Blume–Emery–Griffiths model on the trellis lattice, with J₁, J₂, J₂′, J₄, K₁ and D

The infinite trellis lattice has sites (0,0), (0,1), repeated with periods (2,0) and (1,2), with metric R² = x² + 3y². Each site has a spin S = 0 or ±1, and H = Σ J SᵢSⱼ + Σ K Sᵢ²Sⱼ² + Σ D Sᵢ², counting each pair once, with couplings labelled by symmetry class.

class | R² | example | pairs per site
1 | 3 | (0,0) to (0,1) | 1/2
2 | 4 | (1,−1) to (0,0) | 1
2′ | 4 | (0,0) to (2,0) | 1
4 | 12 | (3,−1) to (0,0) | 1

Bound the ground-state energy per site, E₀, for (J₁, J₂, J₂′, J₄, K₁, D) = (6, −1, 3, 2, 3, 3), (10, 7, 5, −2, 5, 10), (5, 5, −3, −4, −2, 7) and (−20, −10, 15, 10, 12, 13).

With spatial averages Q = ⟨S²⟩, C = ⟨SᵢSⱼ⟩ and X = ⟨Sᵢ²Sⱼ²⟩, the energy per site is E = (1/2)J₁C₁ + J₂C₂ + J₂′C₂′ + J₄C₄ + (1/2)K₁X₁ + DQ. An inequality that holds in every state of a small cluster can be averaged over all the cluster's symmetry images. That makes it a linear constraint on these moments in any configuration, periodic or not. Below, a, b, c, … are the values on a cluster's sites, in order, and brackets give the classes of their pairs. Each step adds a constraint that the last optimum violates, and minimizes E again. The steps were picked from a wider search, with the final certificate known.

For (6, −1, 3, 2, 3, 3), E = 3Q + 3C₁ − C₂ + 3C₂′ + 2C₄ + (3/2)X₁. Term by term, E ≥ −9 at the moments (Q, C₁, C₂, C₂′, C₄, X₁) = (0, −1, 1, −1, −1, 0).
On the pair a (1,−1), b (0,0) [in class 2], the integer N = b−a has ⟨N⟩ = 0 and ⟨N²⟩ = 2Q − 2C₂, so N(N−1) ≥ 0 gives L₁ = Q − C₂ ≥ 0. It was −1 at the last optimum; now linear programming gives E ≥ −8 at (0, −1, 0, −1, −1, 0).
On (3,−1), (0,0) [in class 4], a² + b² + 2ab ≥ 0 in all 3² states, so L₂ = Q + C₄ ≥ 0. It was −1; now E ≥ −6 at (0, −1, 0, −1, 0, 0).
On (0,0), (0,1) [in class 1], ab + a²b² ≥ 0 in all 3² states, so L₃ = C₁ + X₁ ≥ 0. It was −1; now E ≥ −9/2 at (0, −1, 0, −1, 0, 1).
On the sites of L₃, a² + b² − 2a²b² ≥ 0 in all 3² states, so L₄ = Q − X₁ ≥ 0. It was −1, but (1, −1, 1, −1, −1, 1) still reaches −9/2.
On the equilateral triangle a (1,−1), b (0,0), c (2,0) [ab, ac in class 2; bc in 2′], (2a−b−c)(2a−b−c−1) ≥ 0 gives L₅ = 3Q − 4C₂ + C₂′ ≥ 0. It was −2; now E ≥ −4 at (1, −1, 1/2, −1, −1, 1).
On (1,−1), (−2,0), (0,0) [ac in 2; bc in 2′; ab in 4], ab + ac + bc ≥ −1 in all 3³ states, so L₆ = 1 + C₂ + C₂′ + C₄ ≥ 0. It was −1/2; now E ≥ −3 at (1, −1, 1/2, −1, −1/2, 1).
On the sites of L₅, b² + c² − ab − ac + 2bc ≥ 0 in all 3³ states, so L₇ = Q − C₂ + C₂′ ≥ 0. It was −1/2; now E ≥ −5/2 at (1, −1, 1/2, −1/2, −1, 1).
On the sites of L₅, −ab − ac + bc ≥ −1 in all 3³ states, so L₈ = 1 − 2C₂ + C₂′ ≥ 0. It was −1/2; now E ≥ −17/8 at (3/4, −3/4, 1/4, −1/2, −3/4, 3/4).
On the sites of L₆, a² + b² + 2ab + ac + bc ≥ 0 in all 3³ states, so L₉ = 2Q + C₂ + C₂′ + 2C₄ ≥ 0. It was −1/4; now E ≥ −2 at (4/5, −4/5, 1/5, −3/5, −3/5, 4/5).
The certificate is E + 2 = 3L₃ + (3/2)L₄ + L₆ + (1/2)L₇ + L₈ + (1/2)L₉, in which no term is negative. From above, a search of periodic cells suggests S = 0 where x + 5y ≡ 0, 5 mod 10; S = −1 for 1, 4, 7, 8; otherwise S = +1 (20-site cell). Per cell SᵢSⱼ sums to −8 over 10, 4 over 20, −12 over 20 and −12 over 20 pairs, which matches the optimum, so E₀ = −2.
Relative to the ordering energy (a uniformly random configuration’s energy minus this one’s), 8/3 + 2 = 14/3, the gap went 150%, 129%, 86%, 54%, 54%, 43%, 21%, 11%, 2.7%, 0, and dropping one constraint reopens it to 39% (L₃), 6.4% (L₄), 11% (L₆), 5.4% (L₇), 11% (L₈) or 2.7% (L₉). For general couplings the multipliers are J₁/2 on L₃, (J₁ − K₁)/2 on L₄, (J₁ + 2J₂ + 4J₂′ − J₄ − K₁ − 2D)/5 on L₆, (4J₂ + 8J₂′ + 3K₁ + 6D − 3J₁ − 12J₄)/10 on L₇, (J₁ − 3J₂ − J₂′ + 4J₄ − K₁ − 2D)/5 on L₈ and (6J₄ + K₁ + 2D − J₁ − 2J₂ − 4J₂′)/10 on L₉. Varying D alone, the proof holds for 13/6 ≤ D ≤ 11/2. Below 13/6 the structure is beaten by S = −1 where 2x + 3y ≡ 0, 1, 2 mod 6; otherwise S = +1 (6-site cell), with moments (1, −1, 1/3, −1/3, −1, 1). Above 11/2 it is beaten by S = 0 everywhere, with moments (0, 0, 0, 0, 0, 0).

For (10, 7, 5, −2, 5, 10), E = 10Q + 5C₁ + 7C₂ + 5C₂′ − 2C₄ + (5/2)X₁. With L₁ to L₉, E ≥ −14 at (0, 0, −1, −1, 1, 0).
On the sites of L₂, (b−a)(b−a−1) ≥ 0 gives L₁₀ = Q − C₄ ≥ 0. It was −1; now E ≥ −41/6 at (1/3, −1/3, −1, −1/3, 1/3, 1/3).
On the sites of L₁, a² + b² + 2ab ≥ 0 in all 3² states, so L₁₁ = Q + C₂ ≥ 0. It was −2/3; now E ≥ −13/2 at (1, −1, −1, −1, 1, 1).
On the sites of L₅, b² + c² + ab + ac + 2bc ≥ 0 in all 3³ states, so L₁₂ = Q + C₂ + C₂′ ≥ 0. It was −1; now E ≥ −3/2 at (1, −1, −1, 0, 1, 1).
On the sites of L₅, 2a² + b² + c² + 3ab + 3ac + 2bc ≥ 0 in all 3³ states, so L₁₃ = 2Q + 3C₂ + C₂′ ≥ 0. It was −1; now E ≥ −1/2 at (1, −1, −1/2, −1/2, 1, 1).
On the sites of L₅, ab + ac + bc ≥ −1 in all 3³ states, so L₁₄ = 1 + 2C₂ + C₂′ ≥ 0. It was −1/2; now E ≥ −1/3 at (2/3, −2/3, −1/3, −1/3, 2/3, 2/3).
The certificate is E + 1/3 = 5L₃ + (5/2)L₄ + 2L₁₀ + (23/6)L₁₂ + (5/6)L₁₃ + (1/3)L₁₄. Take S = −1 where x + 3y ≡ 0, 1 mod 6; S = +1 for 3, 4; otherwise S = 0 (12-site cell). Per cell SᵢSⱼ sums to −4 over 6, −4 over 12, −4 over 12 and 8 over 12 pairs, which matches the optimum, so E₀ = −1/3.
Relative to the ordering energy, 70/9 + 1/3 = 73/9, the gap went 168%, 80%, 76%, 14%, 2.1%, 0, and dropping one constraint reopens it to 58% (L₃), 27% (L₄), 21% (L₁₀), 14% (L₁₂), 5.1% (L₁₃) or 2.1% (L₁₄). For general couplings the multipliers are J₁/2 on L₃, (J₁ − K₁)/2 on L₄, −J₄ on L₁₀, (8J₂′ + 2J₄ + K₁ + 2D − J₁ − 4J₂)/6 on L₁₂, (2J₂ + 2J₄ + K₁ + 2D − J₁ − 4J₂′)/6 on L₁₃ and (J₁ + J₂ + J₂′ − 2J₄ − K₁ − 2D)/3 on L₁₄. Varying D alone, the proof holds for 15/2 ≤ D ≤ 21/2. Above 21/2 the structure is beaten by S = 0 everywhere, with moments (0, 0, 0, 0, 0, 0).

For (5, 5, −3, −4, −2, 7), E = 7Q + (5/2)C₁ + 5C₂ − 3C₂′ − 4C₄ − X₁. With L₁ to L₁₄, E ≥ −17/2 at (1, −1, −1, 1, 1, 1).
On the sites of L₆, a² + c² − ab + 2ac − bc ≥ 0 in all 3³ states, so L₁₅ = 2Q + 2C₂ − C₂′ − C₄ ≥ 0. It was −2; now E ≥ −7/2 at (1, −1, 0, 1, 1, 1).
On the sites of L₆, a² + b² − 2ab + ac − bc ≥ 0 in all 3³ states, so L₁₆ = 2Q + C₂ − C₂′ − 2C₄ ≥ 0. It was −1; now E ≥ −5/2 at (1, −1, −3/5, 1/5, 3/5, 1).
On the sites of L₆, −ab + ac − bc ≥ −1 in all 3³ states, so L₁₇ = 1 + C₂ − C₂′ − C₄ ≥ 0. It was −2/5; now E ≥ −15/8 at (3/4, −3/4, −1/2, 0, 1/2, 3/4).
The certificate is E + 15/8 = (5/2)L₃ + (7/2)L₄ + (5/16)L₁₄ + (17/16)L₁₅ + (11/16)L₁₆ + (25/16)L₁₇. Take S = 0 where x + 4y ≡ 0, 4 mod 8; S = −1 for 1, 2, 3; otherwise S = +1 (16-site cell). Per cell SᵢSⱼ sums to −6 over 8, −8 over 16, 0 over 16 and 8 over 16 pairs, which matches the optimum, so E₀ = −15/8.
Relative to the ordering energy, 38/9 + 15/8 = 439/72, the gap went 109%, 27%, 10%, 0, and dropping one constraint reopens it to 10% (L₃), 27% (L₄), 6.2% (L₁₅), 3.2% (L₁₆) or 10% (L₁₇). Dropping just L₁₄ costs nothing. The simpler choice of S = 0 where 2x + 7y ≡ 0, 7 mod 14; S = −1 for 1, 2, 3, 4, 5, 6; otherwise S = +1 (14-site cell) has moments (6/7, −6/7, −3/7, −1/7, 5/7, 6/7), so the certificate's nonzero term is L₁₅ = 2/7, and it lies (17/16)·(2/7) = 17/56 above the lower bound.

For (−20, −10, 15, 10, 12, 13), E = 13Q − 10C₁ − 10C₂ + 15C₂′ + 10C₄ + 6X₁. With L₁ to L₁₇, E ≥ −83/5 at (4/5, 1, 1/5, −3/5, −3/5, 0).
On the sites of L₃, (a−b)(a−b−1) ≥ 0 gives L₁₈ = Q − C₁ ≥ 0. It was −1/5; now E ≥ −46/3 at (1, 1, 1/3, −1/3, −1, 0).
On the sites of L₃, −ab + a²b² ≥ 0 in all 3² states, so L₁₉ = −C₁ + X₁ ≥ 0. It was −1; now E ≥ −49/5 at (4/5, 4/5, 1/5, −3/5, −3/5, 4/5).
The certificate is E + 49/5 = 4L₄ + (12/5)L₆ + (7/5)L₇ + (37/5)L₈ + (19/5)L₉ + 10L₁₉. Take S = 0 where x ≡ 0 mod 5; S = −1 for 1, 2; otherwise S = +1 (10-site cell). Per cell SᵢSⱼ sums to 4 over 5, 2 over 10, −6 over 10 and −6 over 10 pairs, which matches the optimum, so E₀ = −49/5.
Relative to the ordering energy, 34/3 + 49/5 = 317/15, the gap went 32%, 26%, 0, and dropping one constraint reopens it to 5.7% (L₆), 1.5% (L₇), 18% (L₈), 4.5% (L₉) or 26% (L₁₉). Dropping just L₄ costs nothing. As C₄ = −3/5 − (1/5)L₆ − (6/5)L₇ + (4/5)L₈ + (3/5)L₉, any configuration within ε of E₀ has −3/5 − (6/7)ε ≤ C₄ ≤ −3/5 + (3/19)ε.

The searches whose results were kept took 0.1 s, with candidate clusters and inequalities already listed.